Temple and Schur bounds for Cr₃Ni₂ as an open chain of 5

Sites 1, 5 are Ni²⁺ (s = 1); sites 2, 3, 4 are Cr³⁺ (s = 3/2). H = Σ J Sᵢ·Sⱼ over 4 bonds (model values, cm⁻¹):
J = 20 on 1–2
J = 16 on 4–5
J = 8 on 3–4
J = 6 on 2–3
Bound E(S), the lowest energy of total spin S, and find the ground state's spin.

Bounds are rounded outwards (lower ones down, upper ones up), and the squared elements w and the terms of Schur's sum are rounded up. Errors and differences come from the printed numbers.

With S(…) summing spins, H is H₀ = 20 S₁·S₂ + 16 S₄·S₅ + 6 S(1,2,4,5)·S₃ plus V = −6 S₁·S₃ + 2 S₃·S₄ − 6 S₃·S₅. If S(1,2), S(4,5) and S(1,2,4,5) have spins a, b and c, H₀ has Kambe's levels ε = 10 a(a+1) + 8 b(b+1) − 3 c(c+1) + 3 S(S+1) − 114.75. Piece by piece,
  −6 S₁·S₃ ≥ −6×1×(3/2) = −9
  2 S₃·S₄ ≥ −2×(3/2)×(3/2 + 1) = −7.5
  −6 S₃·S₅ ≥ −6×(3/2)×1 = −9
So V ≥ −9 − 7.5 − 9 = −25.5.

By Weyl, a sector's nth level is at least its nth ε − 25.5; ρ is this bound for n = 2. Its first Kambe state has ⟨H⟩ = η ≥ E, where each bond of V adds J × projection factors × the dot product of the groups it joins. V's squared elements w to other states follow from 6j symbols, and only nonzero ones are listed. Temple gives E ≥ η − Σw/(ρ − η) if η < ρ. The Schur complement gives E ≥ L if L < ρ and Σ w/(ε − 25.5 − L) ≤ η − L.

S = 1/2, 15 multiplets: (a, b, c) = (1/2, 1/2, 1) at ε = −105, (1/2, 3/2, 2) at −93, (3/2, 1/2, 2) at −87, (1/2, 3/2, 1) at −81, …
  η = −105 − 6×(−1/3)×(−5/2) + 2×(5/6)×(−5/2) − 6×(−1/3)×(−5/2) = −715/6, between −119.167 and −119.166, and ρ = −118.5.
  To (1/2, 3/2, 2) at −93: w = (2 + 6)²×25/48 < 33.34
  To (3/2, 1/2, 2) at −87: w = 6²×25/48 = 18.75
  To (1/2, 3/2, 1) at −81: w = (2 + 6)²×125/144 < 55.56
  To (3/2, 1/2, 1) at −75: w = 6²×125/144 = 31.25
  Temple: E ≥ −119.167 − 138.9/0.666 ≥ −327.73, worse than Weyl's −130.5.
  Schur: L = −127.76 works, as 33.34/9.26 + 18.75/15.26 + 55.56/21.26 + 31.25/27.26 ≤ 3.601 + 1.229 + 2.614 + 1.147 = 8.591 ≤ 8.593.

S = 3/2, 24 multiplets: (a, b, c) = (1/2, 1/2, 1) at ε = −96, (1/2, 1/2, 0) at −90, (1/2, 3/2, 2) at −84, (3/2, 1/2, 2) at −78, …
  η = −96 − 6×(−1/3)×(−1) + 2×(5/6)×(−1) − 6×(−1/3)×(−1) = −305/3, between −101.667 and −101.666, and ρ = −115.5.
  To (1/2, 1/2, 0) at −90: w = (−2×6 + 5×2 + 2×6)²×5/48 < 10.42
  To (1/2, 3/2, 2) at −84: w = (2 + 6)²×5/3 < 106.7
  To (3/2, 1/2, 2) at −78: w = 6²×5/3 = 60
  To (1/2, 3/2, 1) at −72: w = (2 + 6)²×5/36 < 8.889
  To (3/2, 1/2, 1) at −66: w = 6²×5/36 = 5
  Temple fails, as η ≥ ρ.
  Schur: L = −119.43 works, as 10.42/3.93 + 106.7/9.93 + 60/15.93 + 8.889/21.93 + 5/27.93 ≤ 2.652 + 10.746 + 3.767 + 0.406 + 0.18 = 17.751 ≤ 17.763.

S = 5/2, 24 multiplets: (a, b, c) = (1/2, 1/2, 1) at ε = −81, (1/2, 3/2, 2) at −69, (3/2, 1/2, 2) at −63, (1/2, 3/2, 1) at −57, …
  η = −81 − 6×(−1/3)×(3/2) + 2×(5/6)×(3/2) − 6×(−1/3)×(3/2) = −72.5, and ρ = −94.5.
  To (1/2, 3/2, 2) at −69: w = (2 + 6)²×35/16 = 140
  To (3/2, 1/2, 2) at −63: w = 6²×35/16 = 78.75
  To (1/2, 3/2, 1) at −57: w = (2 + 6)²×5/16 = 20
  To (3/2, 1/2, 1) at −51: w = 6²×5/16 = 11.25
  Temple fails, as η ≥ ρ.
  Schur: L = −101.19 works, as 140/6.69 + 78.75/12.69 + 20/18.69 + 11.25/24.69 ≤ 20.927 + 6.206 + 1.071 + 0.456 = 28.66 ≤ 28.69.

Diagonalization certifies −123.2580 ≤ E(1/2) ≤ −123.2579. Errors from that upper end, relative to η − E ≈ −119.166 + 123.2579 = 4.0919, with Schur and Ritz keeping the lowest Kambe states exactly:
  Weyl: ≥ −130.5 (177%)
  Temple: ≥ −327.73 (4997%)
  1 state: ≥ −127.76 (110%), ≤ −119.166 (100%)
  2 states: ≥ −126.16 (71%), ≤ −120.58 (65%)
  3 states: ≥ −125.65 (58%), ≤ −121.14 (52%)
  5 states: ≥ −123.39 (3.2%), ≤ −123.06 (4.8%)
  9 states: ≥ −123.2594 (0.037%), ≤ −123.2540 (0.095%)
Second-order perturbation theory, −119.166 − 33.34/12 − 18.75/18 − 55.56/24 − 31.25/30 ≈ −126.34, is too low by 75% of η − E.

For other spins Weyl gives E(7/2) ≥ −73.5 from (1/2, 3/2, 2), E(9/2) ≥ −34.5 from (3/2, 3/2, 3), E(11/2) ≥ 14.5 from (3/2, 5/2, 4), and no less for the rest. So S = 1/2 is lowest, by between −119.43 + 123.2579 = 3.8279 and −101.666 + 123.258 = 21.592 cm⁻¹.